Bounds on LiH₅⁶⁺ (regular octahedron, R = 1 bohr) carried over from other molecules

Two electrons move in the continuum around fixed nuclei: Li and H(1) are the poles of a regular octahedron with every edge R, and H(2), H(3), H(4) and H(5) go round its equator, where R = 1. In atomic units Ĥ = h₁ + h₂ + 1/r₁₂, with h = −∇²/2 − 3/r_Li − 1/r_H(1) − 1/r_H(2) − 1/r_H(3) − 1/r_H(4) − 1/r_H(5). Energies omit the nuclear repulsion, 8·1/1 + 4·3/1 + 2·1/1.414 + 3/1.414 ≈ 23.536. The point group is C4v, with Li at (0, 0, 0.53), H(1) at (0, 0, −0.88) and H(2) at (0.71, 0, −0.18) and the others placed by symmetry. How well do certified results for other charges and sizes bound the energy E of its lowest singlet and triplet, with no new integral?

Bounds are rounded outwards (lower ones down, upper ones up), with L/κ and its weighted sum rounded down and the cost of missing charge up. Percentages come from the printed numbers.

Let another molecule have the certified lower bound L, and fit on some of these centres when enlarged κ times. Scaling gives κT − ΣZ/r + 1/r₁₂ ≥ L/κ with its charges Z, where T is the kinetic energy. Averaging over equivalent placings shares those charges out. From a library of solved molecules of comparable charge and size, a linear program picks some, with weights w that use no more repulsion than Ĥ has (Σw ≤ 1), and leave a share t = 1 − Σwκ ≥ 0 of T. If charges totalling z are missing once w is rounded down, they and tT are bounded like a hydrogenic atom, which costs z²/t for singlets and 5z²/(8t) for triplets. Then E is at least Σ wL/κ less that cost. Each row names a molecule, its charges and the centres that it is put on, and κ is the first two centres' distance here over that in the molecule (rounded up if irrational).

singlets of diatomics | L | κ | Z at Li | Z at H(1) | Z at H(2) | L/κ | w
Li₂⁴⁺ (3, 3) on Li, H(2) | −13.512 | 1/1.25 = 0.8 | 3 | 0 | 0.75 | −16.890 | 0.1
Be₂⁶⁺ (4, 4) on Li, H(1) | −20.757 | 1.414214/1.5 ≈ 0.94281 | 4 | 4 | 0 | −22.017 | 0.124
Be₂⁶⁺ (4, 4) on H(2), H(4) | −20.757 | 1.414214/1.5 ≈ 0.94281 | 0 | 0 | 2 | −22.017 | 0.25
Be₂⁶⁺ (4, 4) on Li, H(2) | −23.854 | 1/1 = 1 | 4 | 0 | 1 | −23.854 | 0.424
B₂⁸⁺ (5, 5) on Li, H(1) | −34.558 | 1.414214/1 ≈ 1.41422 | 5 | 5 | 0 | −24.437 | 0.1
weighted sum |  | 0.99803294 | 2.992 | 0.996 | 0.999 | −22.4812 | 0.998

With z = 0.008 + 0.004 + 4·0.001 and t = 0.00196706, E ≥ −22.4812 − 0.1302 = −22.6114.

singlets of up to five centres | L | κ | Z at Li | Z at H(1) | Z at H(2) | L/κ | w
LiHe₂⁵⁺ (2, 3, 2) on H(2), Li, H(4) | −15.791 | 1/1 = 1 | 3 | 0 | 1 | −15.791 | 0.396
BeLiHe⁷⁺ (4, 2, 3) on Li, H(2), H(1) | −24.998 | 1/0.8 = 1.25 | 4 | 3 | 0.5 | −19.999 | 0.301
HeH₄⁴⁺ (2, 1, 1, 1, 1) on Li, H(2), H(3), H(4), H(5) | −7.160 | 1/2 = 0.5 | 2 | 0 | 1 | −14.320 | 0.007
He₅⁸⁺ (2, 2, 2, 2, 2) on Li, H(2), H(3), H(4), H(5) | −17.819 | 1/1.25 = 0.8 | 2 | 0 | 2 | −22.274 | 0.198
HeH₃³⁺ (2, 1, 1, 1) on Li, H(2), H(1), H(4) | −6.799 | 1/1.5 = 2/3 | 2 | 1 | 0.5 | −10.199 | 0.095
weighted sum |  | 59849/60000 | 2.992 | 0.998 | 0.997 | −17.7524 | 0.997

With z = 0.008 + 0.002 + 4·0.003 and t = 151/60000, E ≥ −17.7524 − 0.1924 = −17.9448.

singlets of up to six centres | L | κ | Z at Li | Z at H(1) | Z at H(2) | L/κ | w
BeHe₂⁶⁺ (2, 4, 2) on H(2), Li, H(4) | −27.370 | 1/0.6 = 5/3 | 4 | 0 | 1 | −16.422 | 6/59
BHe₂⁷⁺ (2, 5, 2) on H(2), Li, H(4) | −38.316 | 1/0.5 = 2 | 5 | 0 | 1 | −19.158 | 9/59
BeLiHe⁷⁺ (4, 2, 3) on Li, H(2), H(1) | −24.998 | 1/0.8 = 1.25 | 4 | 3 | 0.5 | −19.999 | 10/59
HeH₅⁵⁺ (2, 1, 1, 1, 1, 1) on Li, H(1), H(2), H(3), H(4), H(5) | −8.040 | 1.414214/2.828427 ≈ 0.5 | 2 | 1 | 1 | −16.080 | 29/59
He₅⁸⁺ (2, 2, 2, 2, 2) on Li, H(2), H(3), H(4), H(5) | −17.819 | 1/1.25 = 0.8 | 2 | 0 | 2 | −22.274 | 5/59
weighted sum |  | 1 | 3 | 1 | 1 | −17.7735 | 1

No charge is missing, so E ≥ −17.7735. From above, the library's best singlet trial function for this shape, that of HeH₅⁵⁺ (2, 1, 1, 1, 1, 1) on Li, H(1), H(2), H(3), H(4), H(5), with κ = 0.5, has T ≤ 2.485, 1/r₁₂ ≤ 0.757 and Σ1/r ≥ 2.776 at Li, 0.952 at H(1) and 1.193 at H(2)/H(3)/H(4)/H(5), so E ≤ 2.485/0.5² + (0.757 − 3·2.776 − 0.952 − 4·1.193)/0.5 ≤ −16.650.

triplets of diatomics | L | κ | Z at Li | Z at H(1) | Z at H(2) | L/κ | w
Li₂⁴⁺ (3, 3) on Li, H(2) | −12.860 | 1/1.25 = 0.8 | 3 | 0 | 0.75 | −16.075 | 0.52
Be₂⁶⁺ (4, 4) on H(2), H(4) | −20.686 | 1.414214/1.5 ≈ 0.94281 | 0 | 0 | 2 | −21.941 | 0.14
Be₂⁶⁺ (4, 4) on Li, H(2) | −22.842 | 1/1 = 1 | 4 | 0 | 1 | −22.842 | 0.067
B₂⁸⁺ (5, 5) on H(2), H(4) | −34.001 | 1.414214/1 ≈ 1.41422 | 0 | 0 | 2.5 | −24.043 | 0.104
NC¹¹⁺ (7, 6) on Li, H(1) | −54.574 | 1.414214/1 ≈ 1.41422 | 7 | 6 | 0 | −38.590 | 0.166
weighted sum |  | 0.9968328 | 2.99 | 0.996 | 0.997 | −21.8676 | 0.997

With z = 0.01 + 0.004 + 4·0.003 and t = 0.0031672, E ≥ −21.8676 − 0.1334 = −22.0010.

triplets of up to five centres | L | κ | Z at Li | Z at H(1) | Z at H(2) | L/κ | w
OLi⁹⁺ (8, 3) on Li, H(1) | −51.778 | 1.414214/0.6 ≈ 2.35703 | 8 | 3 | 0 | −21.968 | 0.158
He₅⁸⁺ (2, 2, 2, 2, 2) on Li, H(2), H(3), H(4), H(5) | −16.246 | 1/1.25 = 0.8 | 2 | 0 | 2 | −20.308 | 0.362
HeH₃³⁺ (2, 1, 1, 1) on Li, H(2), H(1), H(4) | −6.102 | 1/1.5 = 2/3 | 2 | 1 | 0.5 | −9.153 | 0.431
LiHe₂H⁶⁺ (3, 2, 1, 2) on Li, H(2), H(1), H(4) | −13.824 | 1/1.25 = 0.8 | 3 | 1 | 1 | −17.280 | 0.024
Li₄¹⁰⁺ (3, 3, 3, 3) on Li, H(2), H(1), H(4) | −29.341 | 1/0.8 = 1.25 | 3 | 3 | 1.5 | −23.473 | 0.022
weighted sum |  | 149406611/150000000 | 2.988 | 0.995 | 0.9965 | −15.6986 | 0.997

With z = 0.012 + 0.005 + 4·0.0035 and t = 593389/150000000, E ≥ −15.6986 − 0.1519 = −15.8505.

triplets of up to six centres | L | κ | Z at Li | Z at H(1) | Z at H(2) | L/κ | w
BeH₂⁴⁺ (1, 4, 1) on H(2), Li, H(4) | −13.947 | 1/0.8 = 1.25 | 4 | 0 | 0.5 | −11.158 | 0.2
HeH₅⁵⁺ (2, 1, 1, 1, 1, 1) on Li, H(1), H(2), H(3), H(4), H(5) | −11.361 | 1.414214/1.414214 = 1 | 2 | 1 | 1 | −11.361 | 0.208
HeH₅⁵⁺ (2, 1, 1, 1, 1, 1) on Li, H(1), H(2), H(3), H(4), H(5) | −7.569 | 1.414214/2.828427 ≈ 0.5 | 2 | 1 | 1 | −15.138 | 0.291
He₅H⁹⁺ (2, 2, 2, 2, 2, 1) on H(2), H(4), H(3), Li, H(5), H(1) | −17.883 | 1.414214/1.767767 ≈ 0.8 | 2 | 1 | 2 | −22.354 | 0.2
OLi⁹⁺ (8, 3) on Li, H(1) | −51.778 | 1.414214/0.6 ≈ 2.35703 | 8 | 3 | 0 | −21.968 | 0.1
weighted sum |  | 0.999203 | 2.998 | 0.999 | 0.999 | −15.6675 | 0.999

With z = 0.002 + 0.001 + 4·0.001 and t = 0.000797, E ≥ −15.6675 − 0.0385 = −15.7060. From above, the library's best triplet trial function for this shape, that of HeH₅⁵⁺ (2, 1, 1, 1, 1, 1) on Li, H(1), H(2), H(3), H(4), H(5), with κ = 1, has T ≤ 5.104, 1/r₁₂ ≤ 0.786 and Σ1/r ≥ 3.183 at Li, 2.344 at H(1) and 2.134 at H(2)/H(3)/H(4)/H(5), so E ≤ 5.104 + (0.786 − 3·3.183 − 2.344 − 4·2.134) ≤ −14.539.

Solving this system directly shows the losses. In brackets is each bound's distance from the direct upper bound, relative to the ionization energy (the ion's ground energy, from a separate trial function, less this level's upper bound: −9.443 + 17.249 = 7.806 for ¹A₁, −9.443 + 15.015 = 5.572 for ³A₁):

spin | direct enclosure | direct, without electron repulsion | carried lower bounds | carried upper bound
singlet | [−17.249873, −17.249736] | −18.890 (21%) | −22.6114 (69%), −17.9448 (8.9%), −17.7735 (6.7%) | −16.650 (7.7%)
triplet | [−15.015320, −15.015065] | −15.912 (16%) | −22.0010 (125%), −15.8505 (15%), −15.7060 (12%) | −14.539 (8.5%)

The carried bounds alone put the triplet at least 0.9440 above the singlet.